Two-electron density-matrix bounds for LiNC with C–N at 2 Å, (8e, 10o)

The model geometry is linear, with these bond lengths in Å: Li–N 1.75; C–N 1.18. From there C–N is set to 2 Å, the pieces moving rigidly. H is the Coulomb Hamiltonian of 8 electrons in the 10 natural orbitals of a ¹A₁ CASSCF/cc-pVDZ solution, with 4 inner orbitals (4 a₁) kept full. This finite model is defined by its integrals in double precision, and its lower bounds say nothing about the continuum.

Orbitals (C2v labels; main atomic weights; outer means beyond the valence shells):
1 (a₁): C 2sσ
2 (a₁): σ(C–N); N 2p 54%, C 2p 39%
3 (b₁), 4 (b₂): π(C–N); N 2p 66%, C 2p 30%
5 (b₁), 6 (b₂): π*(C–N); C 2p 68%, N 2p 32%
7 (a₁): σ*(C–N); C 2p 59%, N 2p 32%
8 (b₁), 9 (b₂): partly outer π
10 (a₁): outer C sσ

The determinant Φ with occupations |2222000000⟩ lies at −99.3612 hartree. E is H's lowest singlet eigenvalue, in millihartree (mEh) from there, and −E will be called the correlation energy. How closely does each positivity condition bound E, and what does it forbid?

Energy bounds are rounded outwards (lower ones down, upper ones up). The gaps and percentages that follow come from the printed numbers, and are rounded down where marked ≥.

⟨H⟩ is linear in the one- and two-electron density matrices (the moments), so its minimum under conditions that every state obeys is a lower bound, here certified in interval arithmetic. The minimizing moments are called the optimum. With annihilators a, occupations n = a†a and their total N, ⟨B†B⟩ ≥ 0 for any linear combination B of monomials aa (D), a†a† (Q) or a†a (G). For aaa (T1) or a†aa (T2), the three-electron terms cancel in ⟨B†B + BB†⟩ ≥ 0. The moments are spin-invariant, and obey the sum rules ⟨X(N − 8)⟩ = ⟨XS_z⟩ = 0 for X = 1 or a†a. So the 8 electrons form 10 singlet and 18 triplet pairs, and the 12 holes 21 and 45. The 755 distinct moments fill blocks of these sizes.
operators | A₁ | A₂ | B₁ | B₂
D, Q, spin 0 | 22 | 9 | 12 | 12
D, Q, spin 1 | 12 | 9 | 12 | 12
G, spin 0 | 34 | 18 | 24 | 24
G, spin 1 | 34 | 18 | 24 | 24
T1, spin 1/2 | 92 | 72 | 83 | 83
T1, spin 3/2 | 28 | 36 | 28 | 28
T2, spin 1/2 | 280 | 216 | 252 | 252
T2, spin 3/2 | 120 | 108 | 111 | 111

H couples Φ by V = 160 mEh to a function with occupations |2202200000⟩ that lies Δ = 337 above it, so those two alone reach about Δ/2 − √(V² + Δ²/4) = −64. Full CI (3,588 ¹A₁ functions) gives a state Ψ with the leading weights |2222000000⟩ 0.702, |2202200000⟩ 0.051, |2220020000⟩ 0.051, |2211110000⟩ 0.049, |2112101000⟩ 0.023, |2121011000⟩ 0.023 and occupations 1.958, 1.866, 1.749, 1.749, 0.255, 0.255, 0.135, 0.012, 0.012, 0.009. Ψ proves E ≤ −301.02 and is numerically exact, so a lower bound's gap to that is its own slack. Among cheaper upper bounds, CISD (97 functions) gives −231, CISDT (473 functions) gives −254 and CISDTQ (1,435 functions) gives −288.8.

In the ladder, Pauli caps each spin orbital at one electron. An eigenvalue is the least value of a condition's mean square over B with coefficients of norm 1, and the last column has those below −10⁻⁵ of the next two conditions, at each optimum.
conditions | E ≥ | gap | gap over −E | seconds | eigenvalues
D | −5215 | 4913.98 | 1632% | 0.5 | Q −3.0, G −8.4
D+Pauli | −4527 | 4225.98 | 1404% | 0.7 | Q −1.0, G −6.0
DQ | −2767 | 2465.98 | 819% | 0.7 | G −2.9, T1 −0.50
DG | −369.7 | 68.68 | 23% | 0.8 | Q −0.14, T1 −0.14
DQG | −339.4 | 38.38 | 13% | 1.0 | T1 −0.020, T2 −0.027
DQG+T1 | −330.1 | 29.08 | 9.7% | 2.3 | T2 −0.017
DQG+T2 | −307.01 | 5.99 | 2.0% | 15 | T1 −0.0032
DQG+T1+T2 | −306.61 | 5.59 | 1.9% | 18 | –

D alone lets orbital 1 [C 2sσ] hold 3.34 electrons, and Pauli closes 14% of the D gap.

The D+Pauli optimum violates Q, for example on orbital 1 [C 2sσ]. For B = a†₁↑a†₁↓, B†B = (1−n₁↑)(1−n₁↓) = 1 − n₁↑ − n₁↓ + n₁↑n₁↓ has the mean 0.016 in Ψ, but −0.387 in that optimum. In all, Q closes 42% of the D+Pauli gap. Imposing this inequality alone gives E ≥ −4471, or 3.2% of the gain from Q.

The DQ optimum violates G, for example on orbitals 4 [π(C–N)] and 6 [π*(C–N)]. For B = a†₆↑a₄↑, B†B = n₄↑(1−n₆↑) = n₄↑ − n₄↑n₆↑ has the mean 0.856 in Ψ, but −0.737 in that optimum. In all, G closes 98% of the DQ gap. Imposing this inequality alone gives E ≥ −2756, or 0.5% of the gain from G. All of G on these 2 orbitals gives E ≥ −2751, or 0.7% of that gain.

The DG optimum violates Q, for example on orbitals 3, 4 [π(C–N)] and 5 [π*(C–N)]. Take B₁ = a†₅↑a†₅↓, B₂ = a†₃↑a†₃↓ and B₃ = a†₄↑a†₄↓.
rounded mean of | Ψ | DG
B₁†B₁ = (1−n₅↑)(1−n₅↓) = 1 − n₅↑ − n₅↓ + n₅↑n₅↓ | 0.823 | 0.768
B₂†B₂ = (1−n₃↑)(1−n₃↓) = 1 − n₃↑ − n₃↓ + n₃↑n₃↓ | 0.075 | 0.067
B₃†B₃ = (1−n₄↑)(1−n₄↓) = 1 − n₄↑ − n₄↓ + n₄↑n₄↓ | 0.075 | 0.067
B₁†B₂ = a₅↓a₅↑a†₃↑a†₃↓ = a†₃↑a†₃↓a₅↓a₅↑ | −0.221 | −0.255
B₁†B₃ = a₅↓a₅↑a†₄↑a†₄↓ = a†₄↑a†₄↓a₅↓a₅↑ | −0.018 | −0.026
B₂†B₃ = a₃↓a₃↑a†₄↑a†₄↓ = a†₄↑a†₄↓a₃↓a₃↑ | 0.010 | −0.067
For B = B₁ + 2B₂ + B₃, the last column gives ⟨B†B⟩ = 0.768 + 4×0.067 + 0.067 − 4×0.255 − 2×0.026 − 4×0.067 = −0.237, against 0.318 in Ψ. In all, Q closes 44% of the DG gap. Imposing this 3×3 block alone gives E ≥ −369.4, or 1.0% of the gain from Q. All of Q on these 3 orbitals gives E ≥ −368.4, or 4.3% of that gain.

The DQG optimum violates T1, for example on orbitals 1 [C 2sσ], 2 [σ(C–N)] and 7 [σ*(C–N)]. Take B₁ = a₇↑a₂↓a₂↑ and B₂ = a₇↑a₂↑a₁↓ (braces are anticommutators).
rounded mean of | Ψ | DQG
{B₁†, B₁} = n₂↑n₂↓n₇↑ + (1−n₂↑)(1−n₂↓)(1−n₇↑) = 1 − n₂↑ − n₂↓ − n₇↑ + n₂↑n₂↓ + n₂↑n₇↑ + n₂↓n₇↑ | 0.0051 | 0.0033
{B₂†, B₂} = n₁↓n₂↑n₇↑ + (1−n₁↓)(1−n₂↑)(1−n₇↑) | 0.0099 | 0.0029
{B₁†, B₂} = −[n₂↑n₇↑ − (1−n₂↑)(1−n₇↑)]a†₂↓a₁↓ = (1 − n₂↑ − n₇↑)a†₂↓a₁↓ | −0.0034 | −0.0056
In the last column the cross term's size exceeds the Cauchy–Schwarz limit √(0.0033×0.0029) = 0.0031. For B = B₁ + B₂, ⟨B†B + BB†⟩ = 0.0033 + 0.0029 − 2×0.0056 = −0.0050, against 0.0082 in Ψ. In all, T1 closes 24% of the DQG gap. Imposing this 2×2 block alone gains next to nothing. All of T1 on these 3 orbitals gives E ≥ −338.8, or 6.5% of the gain from T1.

The DQG optimum violates T2, for example on orbitals 1 [C 2sσ], 3 [π(C–N)] and 5 [π*(C–N)]. Take B₁ = a†₁↓a₅↑a₁↑ and B₂ = a†₁↓a₃↑a₁↑.
rounded mean of | Ψ | DQG
{B₁†, B₁} = n₁↑(1−n₁↓)n₅↑ + (1−n₁↑)n₁↓(1−n₅↑) = n₁↓ − n₁↑n₁↓ + n₁↑n₅↑ − n₁↓n₅↑ | 0.0055 | 0.0044
{B₂†, B₂} = n₁↑(1−n₁↓)n₃↑ + (1−n₁↑)n₁↓(1−n₃↑) | 0.0047 | 0.0000
{B₁†, B₂} = [n₁↑(1−n₁↓) − (1−n₁↑)n₁↓]a†₅↑a₃↑ = (n₁↑ − n₁↓)a†₅↑a₃↑ | 0.0002 | 0.0055
In the last column B₂ has a mean square of about zero, which by Cauchy–Schwarz leaves no room for such a cross term. For B = B₁ − B₂, ⟨B†B + BB†⟩ = 0.0044 + 0.0000 − 2×0.0055 = −0.0066, against 0.0098 in Ψ. In all, T2 closes 84% of the DQG gap. Imposing this 2×2 block alone gives E ≥ −339.2, or 0.6% of the gain from T2. All of T2 on these 3 orbitals gives E ≥ −339.1, or 0.9% of that gain.

The DQG+T1 optimum violates T2, for example on orbitals 1 [C 2sσ], 3 [π(C–N)] and 5 [π*(C–N)]. Take B₁ = n₁↑a₃↑, B₂ = n₁↓a₃↑ and B₃ = a†₁↓a₅↓a₁↑.
rounded mean of | Ψ | DQG+T1
{B₁†, B₁} = n₁↑n₃↑ + n₁↑(1−n₃↑) = n₁↑ | 0.9788 | 0.9696
{B₂†, B₂} = n₁↓n₃↑ + n₁↓(1−n₃↑) | 0.9788 | 0.9696
{B₃†, B₃} = n₁↑(1−n₁↓)n₅↓ + (1−n₁↑)n₁↓(1−n₅↓) | 0.0056 | 0.0024
{B₁†, B₂} = n₁↑n₁↓n₃↑ + n₁↑n₁↓(1−n₃↑) = n₁↑n₁↓ | 0.9732 | 0.9659
{B₁†, B₃} = −a†₁↓a₅↓a₁↑a†₁↑a†₃↑a₁↑ = a†₁↓a†₃↑a₅↓a₁↑ | 0.0002 | 0.0036
{B₂†, B₃} = −a†₁↓a†₃↑a₁↓a†₁↓a₅↓a₁↑ = −a†₁↓a†₃↑a₅↓a₁↑ | −0.0002 | −0.0036
For B = B₁ − B₂ − B₃, the last column gives ⟨B†B + BB†⟩ = 0.9696 + 0.9696 + 0.0024 − 2×0.9659 − 2×0.0036 − 2×0.0036 = −0.0046, against 0.0160 in Ψ. In all, T2 closes 81% of the DQG+T1 gap. Imposing this 3×3 block alone gains next to nothing. All of T2 on these 3 orbitals gains next to nothing.

The optima's moments, here and above, are uncertified. In this selection, n with no arrow counts both spins, and S is an orbital's spin.
rounded mean of | Ψ | DQG+T1+T2 | DQG+T1 | DQG | DQ
n₁ | 1.958 | 1.953 | 1.939 | 1.927 | 0.974
n₂ | 1.866 | 1.857 | 1.840 | 1.848 | 0.981
n₃, n₄ | 1.749 | 1.728 | 1.704 | 1.688 | 0.942
n₅, n₆ | 0.255 | 0.278 | 0.308 | 0.323 | 1.000
n₇ | 0.135 | 0.142 | 0.151 | 0.149 | 0.999
n₈, n₉ | 0.012 | 0.013 | 0.016 | 0.019 | 0.549
n₁₀ | 0.009 | 0.010 | 0.014 | 0.015 | 0.065
a†₅↑a†₅↓a₃↓a₃↑ | −0.221 | −0.222 | −0.239 | −0.244 | −0.323
a†₇↑a†₇↓a₂↓a₂↑ | −0.151 | −0.158 | −0.172 | −0.178 | −0.119
a†₅↑a†₅↓a₁↓a₁↑ | −0.062 | −0.062 | −0.073 | −0.077 | 0.150
S₃·S₅ | −0.038 | −0.035 | −0.033 | −0.032 | 0.829
S₃·S₄ | −0.033 | −0.035 | −0.045 | −0.051 | 0.000

So −306.61 ≤ E ≤ −301.02. CISD provably holds at least 231/339.4 ≥ 68.0% of the correlation energy by DQG, and 231/306.61 ≥ 75.3% by DQG+T1+T2.